Ground-state bootstrap of a circuit of four Josephson junctions on three islands

Superconducting islands 1, 2 and 3 and the ground, 0, are joined by the junctions 1–0, 2–0, 2–3 (flux phase π/2) and 3–0 (area 0.5). A junction of the default area, 1, has capacitance C and Josephson energy 15, in units of e²/2C. A further capacitance C joins each of 1–2 and 2–3. H = 4nᵀc⁻¹n + V, where c is the capacitance matrix in units of C, nⱼ = −i ∂/∂φⱼ counts Cooper pairs, with no cut-off, and
  V = −15 cos φ₁ − 15 cos φ₂ − 7.5 cos φ₃ + 15 sin(φ₂ − φ₃).
Bound the ground energy E₀ on both sides.

Bounds, including derived ones, are rounded outwards (lower ones down, upper ones up). Gaps and growth factors come from the printed numbers.

Here c = [2, −1, 0; −1, 4, −2; 0, −2, 2.5], so the charging energy is (48n₁² + 40n₁n₂ + 32n₁n₃ + 40n₂² + 64n₂n₃ + 56n₃²)/19. For an angle θ, write i[H, θ] = 2κm with [θ, m] = i, and V′ = i[m, V]. The stationarity of m sin tθ is the recursion 2κt⟨m cos tθ m⟩ = ⟨V′ sin tθ⟩ − ½κt³⟨cos tθ⟩. For instance, at t = 1:
  θ = φ₁: κ = 48/19, m = (12n₁ + 5n₂ + 4n₃)/12, V′ = 15 sin φ₁ + 6.25 sin φ₂ + 2.5 sin φ₃ + 1.25 cos(φ₂ − φ₃)
    ⟨m cos θ m⟩ = (1140 − 192⟨cos φ₁⟩ − 1140⟨cos 2φ₁⟩ − 475⟨cos(φ₁ + φ₂)⟩ − 190⟨cos(φ₁ + φ₃)⟩ + 190⟨cos(φ₁ − φ₃)⟩ + 475⟨cos(φ₁ − φ₂)⟩ + 95⟨sin(φ₁ + φ₂ − φ₃)⟩ + 95⟨sin(φ₁ − φ₂ + φ₃)⟩)/768
  θ = φ₂: κ = 40/19, m = 0.5n₁ + n₂ + 0.8n₃, V′ = 7.5 sin φ₁ + 15 sin φ₂ + 6 sin φ₃ + 3 cos(φ₂ − φ₃)
    ⟨m cos θ m⟩ = (570 − 80⟨cos φ₂⟩ + 114⟨sin φ₃⟩ − 285⟨cos(φ₁ + φ₂)⟩ + 285⟨cos(φ₁ − φ₂)⟩ − 570⟨cos 2φ₂⟩ − 228⟨cos(φ₂ + φ₃)⟩ + 228⟨cos(φ₂ − φ₃)⟩ + 114⟨sin(2φ₂ − φ₃)⟩)/320

For a real periodic F, H is the local energy ε = (H exp F)/exp F plus a positive form in the operators ∂ⱼ − ∂ⱼF. Take
  F = 1.2 cos φ₁ + 1.4 cos φ₂ + 0.6 cos φ₃ − 1.7 sin(φ₂ − φ₃)
  ∂₁F = −1.2 sin φ₁
  ∂₂F = −1.4 sin φ₂ − 1.7 cos(φ₂ − φ₃)
  ∂₃F = −0.6 sin φ₃ + 1.7 cos(φ₂ − φ₃)
  ε = (−6504 − 11370 cos φ₁ − 11450 cos φ₂ + 1224 sin φ₂ − 5445 cos φ₃ − 952 sin φ₃ + 1728 cos 2φ₁ + 1680 cos(φ₁ + φ₂) + 576 cos(φ₁ + φ₃) − 576 cos(φ₁ − φ₃) − 1680 cos(φ₁ − φ₂) + 1960 cos 2φ₂ + 1344 cos(φ₂ + φ₃) − 1344 cos(φ₂ − φ₃) + 11530 sin(φ₂ − φ₃) + 504 cos 2φ₃ − 408 sin(φ₁ + φ₂ − φ₃) − 408 sin(φ₁ − φ₂ + φ₃) − 952 sin(2φ₂ − φ₃) − 1224 sin(φ₂ − 2φ₃) − 2312 cos(2φ₂ − 2φ₃))/950
A sum of squares proves ε ≥ −38.7, so E₀ ≥ −38.7.

At level L, an operator O combines products of up to L of V's exponentials, and of up to L − 1 with one nⱼ. Every state has ⟨O†O⟩ ≥ 0, and the ground state is stationary and has ⟨O†[H, O]⟩ ≥ 0 too. The least and greatest ⟨H⟩ that they allow bound E₀, by exactly checked semidefinite duals. The gap is from the lower bound to the best trial energy, relative to the zero-point energy, E₀ − min V ≈ 11.9.

L | operators | lower, from ⟨O†O⟩ alone | lower | upper | gap | seconds
1 | 12 | −36.83 | −36.74 | none | 0.052 | 0.08
2 | 62 | −36.140 | −36.1264 | −34.81 | 3.1×10⁻⁴ | 29

Trial states give E₀ ≤ −33.65 (a product state) and E₀ ≤ −36.1227 (all |nⱼ| ≤ 9). With constraints left out at level 2:

restriction | lower | distance from the best trial energy grows by
no product of two exponentials | −36.155 | ×8.7
no new operator uses φ₁ | −36.35 | ×61
no new operator uses φ₃ | −36.1280 | ×1.4

The constraints bound other means too. The last two columns are uncertified.

mean of | certified at level 2, with ⟨H⟩ ≤ the trial energy | an optimum of ⟨O†O⟩ ≥ 0 at level 1 | product state
cos φ₁ | [0.85833, 0.85909] | 0.86 | 0.85
cos φ₂ | [0.82322, 0.82369] | 0.82 | 0.84
sin(φ₂ − φ₃) | [−0.83391, −0.83349] | −0.83 | −0.70
cos φ₃ | [0.54764, 0.54801] | 0.55 | 0.59

With a flux phase of 0 on junction 2–3 instead, level 2 and a trial state put E₀ in [−39.9702, −39.9663], lower by at least 3.83. With a flux phase of π on junction 2–3 instead, level 2 and a trial state put E₀ in [−28.3970, −28.3874], higher by at least 7.72. The harmonic approximation min V + ½Σω, with min V ≈ −48.028 and ω ≈ 6.37, 7.81, 10.49, gives −35.693, which is provably too high.